Local energies of the spin-3/2 XXZ chain with single-ion anisotropy

Each site n ∈ ℤ has a spin Sₙ of length 3/2 (ħ = 1), and

H = Σₙ [SˣₙSˣₙ₊₁ + SʸₙSʸₙ₊₁ + 3 SᶻₙSᶻₙ₊₁ + 0.25 (Sᶻₙ)²].

Bound the ground-state energy per site, e, by Barta's inequality with Jastrow functions.

Bounds are rounded outwards (lower ones down, upper ones and ⟨H⟩ up). Gaps come from the printed bounds.

Turning S₁, S₃, … by π about z leaves no positive off-diagonal element. The ground state is then nonnegative, so for any ψ > 0, e is an average of the local energy Hψ/ψ per site over configurations, and at least its minimum. For spins of length s and z component m, put ψ = φ Π √binomial(2s, s + m). A step from m to m ± 1 then contributes s ∓ m in place of a square root. Single and double arrows are m = ±½ and ±3/2.

For φ = 1 the local energy is 7.3125 on the repeated pattern ⇑, −1.1875 on ↑, 1.0625 on ⇑↑, −4.9375 on ⇑↓, −10.6875 on ⇑⇓ and −233/48 on ⇑↑⇓, and a search of all patterns finds nothing lower than −10.6875.

For φ = Πₙ u^((Sᶻₙ)²), lowering Sᶻₙ and raising Sᶻₙ₊₁ multiplies φ by u^(−2Sᶻₙ + 2Sᶻₙ₊₁ + 2) (with the values before the move).

pattern | local energy | at u = 5/3
⇑ | 7.3125 | 7.3125
↑ | 0.8125 − 2u² | −4.7431
⇑↑ | 1.0625 | 1.0625
⇑↓ | −1.9375 − 3u⁻² | −3.0175
⇑⇓ | −6.1875 − 4.5u⁻⁴ | −6.7707
↑↓ | −2.6875 − 0.5u⁴ | −6.5455
↑↑↓ | −73/48 − (2/3)u² − (1/3)u⁴ | −5.9447

Each piece of the local energy depends on at most two consecutive spins, so a configuration is a path through overlapping words, and the lowest is a cycle. The table shows a few, including the lowest from a search of them all, the pattern ⇑⇓, so e ≥ −6.7707.

For φ = Πₙ u^(2 SᶻₙSᶻₙ₊₁), lowering Sᶻₙ and raising Sᶻₙ₊₁ multiplies φ by u^(−2Sᶻₙ₋₁ + 2Sᶻₙ − 2Sᶻₙ₊₁ + 2Sᶻₙ₊₂ − 2).

pattern | local energy | at u = 8/11
⇑ | 7.3125 | 7.3125
↑ | 0.8125 − 2u⁻² | −2.9688
⇑↑ | 2.5625 − 1.5u² | 1.7691
⇑↓ | −1.9375 − 3u⁶ | −2.3814
⇑⇓ | −6.1875 − 4.5u¹⁰ | −6.3738
↑↓ | −0.6875 − 0.5u⁻⁶ − 2u² | −5.1243
⇑↓↑⇓↑↓ | −73/48 − (1/6)u⁻¹⁰ − 2u⁴ − (2/3)u⁶ | −6.2050

With words of four spins, the search finds no cycle below the pattern ⇑⇓, so e ≥ −6.3738.

A matrix-product state of bond dimension 16 gives e ≤ −6.35138. Each row below optimizes one factor for every product of z components of its type and of even degree. The factors printed above were simplified, so a row of the same type can do better. A gap is the distance to −6.35138 as a fraction of that bound's depth below the infinite-temperature energy of 0.3125.

products | factors | e ≥ | gap | some lowest patterns | ⟨H⟩ in ψ | time
one site | 1 | −6.743 | 5.9% | ⇑⇓, ↑↓ | −0.652 | 0.01 s
pairs, distance ≤ 1 | 2 | −6.367 | 0.23% | ⇑⇓, ⇑↓↑⇓↑↓ | −5.686 | 0.01 s
pairs, distance ≤ 2 | 3 | −6.362 | 0.16% | ⇑⇓, ⇑↓↑⇓, ⇑⇓↑↓ | −5.556 | 0.02 s
pairs, distance ≤ 3 | 4 | −6.3590 | 0.11% | ⇑⇓, ⇑⇑⇓⇓, ⇑↑↓⇓⇑⇓↓↑⇑⇓ | not computed | 0.4 s
degree ≤ 4, distance ≤ 2 | 12 | −6.3556 | 0.063% | ⇑⇓, ↑↓, ⇑↑↓⇓ | −5.636 | 0.4 s
degree ≤ 4, distance ≤ 3 | 23 | −6.35222 | 0.013% | ⇑⇓, ⇑↑⇑⇓⇓, ⇑⇑⇑⇓↓⇓ | not computed | 4 s

So local energies and that state give −6.35222 ≤ e ≤ −6.35138. The lower bound comes from the optimized factors of the row “degree ≤ 4, distance ≤ 3”, by a separate certificate that is not printed. For comparison, locally translation-invariant density matrices on four spins give e ≥ −6.3550 (0.2 s), a gap of 0.00362, which is 4.3 times wider than the 0.00084 of local energies.